A Robin wall in a linear-plus-quartic potential

(a) A particle on x > 0, with ψ′(0) = −ψ(0), has H = −d²/dx² + V with V = x⁴ + x/4 (ħ²/2m = 1). Enclose its lowest energy E₀.
(b) As in (a), with V = x⁴ + x.

Bounds are rounded outwards (lower ones down, upper ones up). Gaps and percentages come from the rounded numbers as printed.

(a) The energy is ∫(ψ′² + Vψ²) − ψ(0)². Completing the square with any W gives ∫((ψ′ + Wψ)² + Uψ²), with U = V + W′ − W², plus a boundary term. The boundary term is (W(0) − 1)ψ(0)², so W(0) = 1 gives E₀ ≥ inf U.

For W = 1, U = x⁴ + x/4 − 1, and
  U + 1 = x⁴ + x/4 ≥ 0
so E₀ ≥ −1.

With W = 1 + ax, inf U is largest near a = 0.270. For W = 1 + x/4, U = x⁴ + x/4 + 1/4 − (x²/16 + x/2 + 1), and
  U + 55/64 = x⁴ − x²/16 − x/4 + 7/64 = (x − 1/2)²(x² + 3x/4 + 7/16) + x³/4 ≥ 0
so E₀ ≥ −55/64 > −0.860.

With W = 1 + ax + bx², inf U is largest near a = 0.299 and b = 0.408. For W = 1 + 7x/24 + 5x²/12, U = x⁴ + x/4 + 5x/6 + 7/24 − (25x⁴/144 + 35x³/144 + 529x²/576 + 7x/12 + 1), and
  U + 17/24 = 119x⁴/144 − 35x³/144 − 529x²/576 + x/2 = (119/144)x²(x − 2/3)² + (371/432)x(x − 3/4)² + 13x²/5184 + 13x/768 ≥ 0
so E₀ ≥ −17/24 > −0.709.

Upper bound. In this form of the energy a trial state needs no condition at 0. Take ψ = (1 + 2x)φ with φ = e^(−5x/2), so that ψ′/φ = −5x − 1/2. Averaging over the normalized φ², ⟨xⁿ⁺¹⟩/⟨xⁿ⟩ = (n + 1)/5, so ⟨x⟩ = 1/5, ⟨x²⟩ = 2/25, ⟨x³⟩ = 6/125, ⟨x⁴⟩ = 24/625, ⟨x⁵⟩ = 24/625 and ⟨x⁶⟩ = 144/3125. Then
  norm = ⟨4x² + 4x + 1⟩ = 8/25 + 4/5 + 1 = 53/25
  kinetic = ⟨25x² + 5x + 1/4⟩ = 2 + 1 + 1/4 = 13/4
  potential = ⟨4x⁶ + 4x⁵ + x⁴ + x³ + x² + x/4⟩ = 576/3125 + 96/625 + 24/625 + 6/125 + 2/25 + 1/20 = 6929/12500
Also ψ(0)²/∫φ² = 5, so E₀ ≤ (13/4 + 6929/12500 − 5)/(53/25) = −141/250 = −0.564.

So −0.709 ≤ E₀ ≤ −0.564, a gap of 39% of the height above the sum of min V and the bare contact level (0.368). Numerically (uncertified) E₀ ≈ −0.6319. On the same scale the lower bounds −1.000, −0.860 and −0.709 miss it by 100%, 62% and 21%, and the upper by 18%.

(b) The boundary term is (W(0) − 1)ψ(0)², so W(0) = 1 gives E₀ ≥ inf U.

For W = 1, U = x⁴ + x − 1, and
  U + 1 = x⁴ + x ≥ 0
so E₀ ≥ −1.

With W = 1 + ax, inf U is largest near a = 0.525. For W = 1 + x/2, U = x⁴ + x + 1/2 − (x²/4 + x + 1), and
  U + 33/64 = x⁴ − x²/4 + 1/64 = (x² − 1/8)² ≥ 0
so E₀ ≥ −33/64 > −0.516.

With W = 1 + ax + bx², inf U is largest near a = 0.557 and b = 0.268. For W = 1 + 9x/16 + x²/4, U = x⁴ + x + x/2 + 9/16 − (x⁴/16 + 9x³/32 + 209x²/256 + 9x/8 + 1), and
  U + 197/432 = (x − 2/3)²(15x²/16 + 31x/32 + 1/24) + 13x²/768 ≥ 0
so E₀ ≥ −197/432 > −0.457.

Upper bound. Take ψ = (1 + 5x/3)φ with φ = e^(−5x/2), so that ψ′/φ = −25x/6 − 5/6. Averaging over the normalized φ², ⟨xⁿ⁺¹⟩/⟨xⁿ⟩ = (n + 1)/5, so ⟨x⟩ = 1/5, ⟨x²⟩ = 2/25, ⟨x³⟩ = 6/125, ⟨x⁴⟩ = 24/625, ⟨x⁵⟩ = 24/625 and ⟨x⁶⟩ = 144/3125. Then
  norm = ⟨25x²/9 + 10x/3 + 1⟩ = 2/9 + 2/3 + 1 = 17/9
  kinetic = ⟨625x²/36 + 125x/18 + 25/36⟩ = 25/18 + 25/18 + 25/36 = 125/36
  potential = ⟨25x⁶/9 + 10x⁵/3 + x⁴ + 25x³/9 + 10x²/3 + x⟩ = 16/125 + 16/125 + 24/625 + 2/15 + 4/15 + 1/5 = 559/625
Also ψ(0)²/∫φ² = 5, so E₀ ≤ (125/36 + 559/625 − 5)/(17/9) < −0.335.

So −0.457 ≤ E₀ ≤ −0.335, a gap of 20% of the height above the sum of min V and the bare contact level (0.621). Numerically (uncertified) E₀ ≈ −0.3788. On the same scale the lower bounds −1.000, −0.516 and −0.457 miss it by 100%, 22% and 13%, and the upper by 7.1%.